Lowest level of a decomino with free and attractive walls

· · A B C
D E F G ·
H I J · ·

In the union of these 10 unit squares, a particle has the energy ∫|∇ψ|² + ∮αψ², so that ∂ψ/∂n + αψ = 0 on the boundary. Here α = −2 along the top of DE, the left of A and the right of G; and α = 0 (free, or Neumann) on every other wall. Bound the lowest eigenvalue λ, in the continuum. Where is the coarse lower bound's slack?

Bounds are rounded outwards (lower ones down, upper ones up). Gaps come from the printed bounds.

A constant ψ gives λ ≤ (−2×4)/10 = −4/5. Along a straight run of squares, the energy per unit probability is at least the lowest level of an interval with the same length and end coefficients.

direction | runs | length | α at the ends | level ≥
along x | ABC | 3 | −2, 0 | −4.001
along x | DEFG | 4 | −2, 0 | −4.001
along x | HIJ | 3 | 0, 0 | 0
along y | AFJ | 3 | 0, 0 | 0
along y | BG | 2 | 0, 0 | 0
along y | C | 1 | 0, 0 | 0
along y | DH, EI | 2 | −2, 0 | −4.006

No square's two runs are cheaper than D's, so slicing gives λ ≥ −8.007.

From above, try a piecewise bilinear ψ with these corner values:

 ·  ·  7  1  0  0
20 16  6  1  0  0
 2  2  1  1  1  ·
 1  1  0  0  ·  ·

Summed over A to J, ∫|∇ψ|² = (184 + 6 + 0 + 1576 + 804 + 100 + 4 + 6 + 12 + 6)/6 = 1349/3 and ∫ψ² = (598 + 12 + 0 + 4384 + 1788 + 226 + 22 + 84 + 42 + 12)/36 = 1792/9. The integral of ψ² is 1492/3 where α = −2. So λ ≤ −4905/1792 ≤ −2.737.

Hersch's method gives each shared edge its own number p, and adds p∫ψ² over that edge to the energy on one side and −p∫ψ² on the other, which changes nothing in total. Each square then separates into intervals with these Robin coefficients at their ends (α at walls), and λ is at least the lowest square's level. The table gives each interval's two coefficients and its ground state, with rounded constants and coordinates measured within the square, and adds up the exact levels, each rounded down.

square | x ends: ground state | y ends: ground state | level ≥
A | (−2, 1.34): cosh(2.01(1−x) + 0.80) | (0.52, 0): cos(0.664(1−y)) | −4.058 + 0.441 = −3.617
B | (−1.34, 1.81): sinh(1.31(1−x) + 0.91) | (−1.21, 0): cosh(1.38(1−y)) | −1.714 − 1.892 = −3.606
C | (−1.81, 0): cosh(1.89(1−x)) | (0, 0): 1 | −3.587
D | (0, 0.45): cos(0.624x) | (1.93, −2): cosh(2.00y + 2.0) | 0.389 − 4.006 = −3.617
E | (−0.45, 1.9): sin(0.631(1−x) + 0.32) | (1.8, −2): cosh(2.00y + 1.5) | 0.397 − 4.016 = −3.619
F | (−1.9, 0.64): cosh(1.94(1−x) + 0.34) | (1.53, −0.52): sin(0.400y + 0.26) | −3.764 + 0.159 = −3.605
G | (−0.64, −2): cosh(2.11x − 0.31) | (0, 1.21): cos(0.920y) | −4.463 + 0.847 = −3.616
H | (0, 0.45): cos(0.624x) | (0, −1.93): cosh(2.00y) | 0.389 − 4.008 = −3.619
I | (−0.45, 0.69): sinh(0.256(1−x) + 0.39) | (0, −1.8): cosh(1.88y) | −0.066 − 3.554 = −3.620
J | (−0.69, 0): cosh(0.939(1−x)) | (0, −1.53): cosh(1.65y) | −0.882 − 2.716 = −3.598

Hence λ ≥ −3.620, set by I. Subdividing tightens this. Each row below uses the optimal p on its grid for the lower bound, and Rayleigh–Ritz with piecewise biquadratic functions for the upper one. Graded parts grow as 1:3:5:… from both ends.

parts per side | numbers p | functions | lower | upper | gap/(−upper) | time
1 | 12 | 57 | −3.616 | −3.538 | 2.2% | 5 ms
2 equal | 64 | 193 | −3.608 | −3.595 | 0.36% | 10 ms
4 graded | 288 | 705 | −3.6032 | −3.6002 | 0.083% | 20 ms
8 graded | 1216 | 2689 | −3.60188 | −3.60129 | 0.016% | 80 ms
16 graded | 4992 | 10497 | −3.60153 | −3.60139 | 0.0039% | 0.4 s

With undivided squares, the best p makes all 10 levels equal, and their Lagrange multipliers act as probabilities. On the best trial state the 10 inequalities have a total slack of −3.60139 − (−3.616) ≈ 0.015. The shares, uncertified, are:

square | multiplier | trial probability | slack
D | 63.9% | 64.6% | 0.5%
E | 26.1% | 25.5% | 28.5%
A | 4.9% | 5.7% | 4.1%
F | 1.9% | 1.7% | 43.6%
H | 1.4% | 1.4% | <0.1%
I | 0.6% | 0.6% | 1.2%
G | 0.8% | 0.3% | 10.8%
B | 0.2% | 0.1% | 9.0%
J | 0.2% | 0.1% | 1.7%
C | <0.1% | <0.1% | 0.6%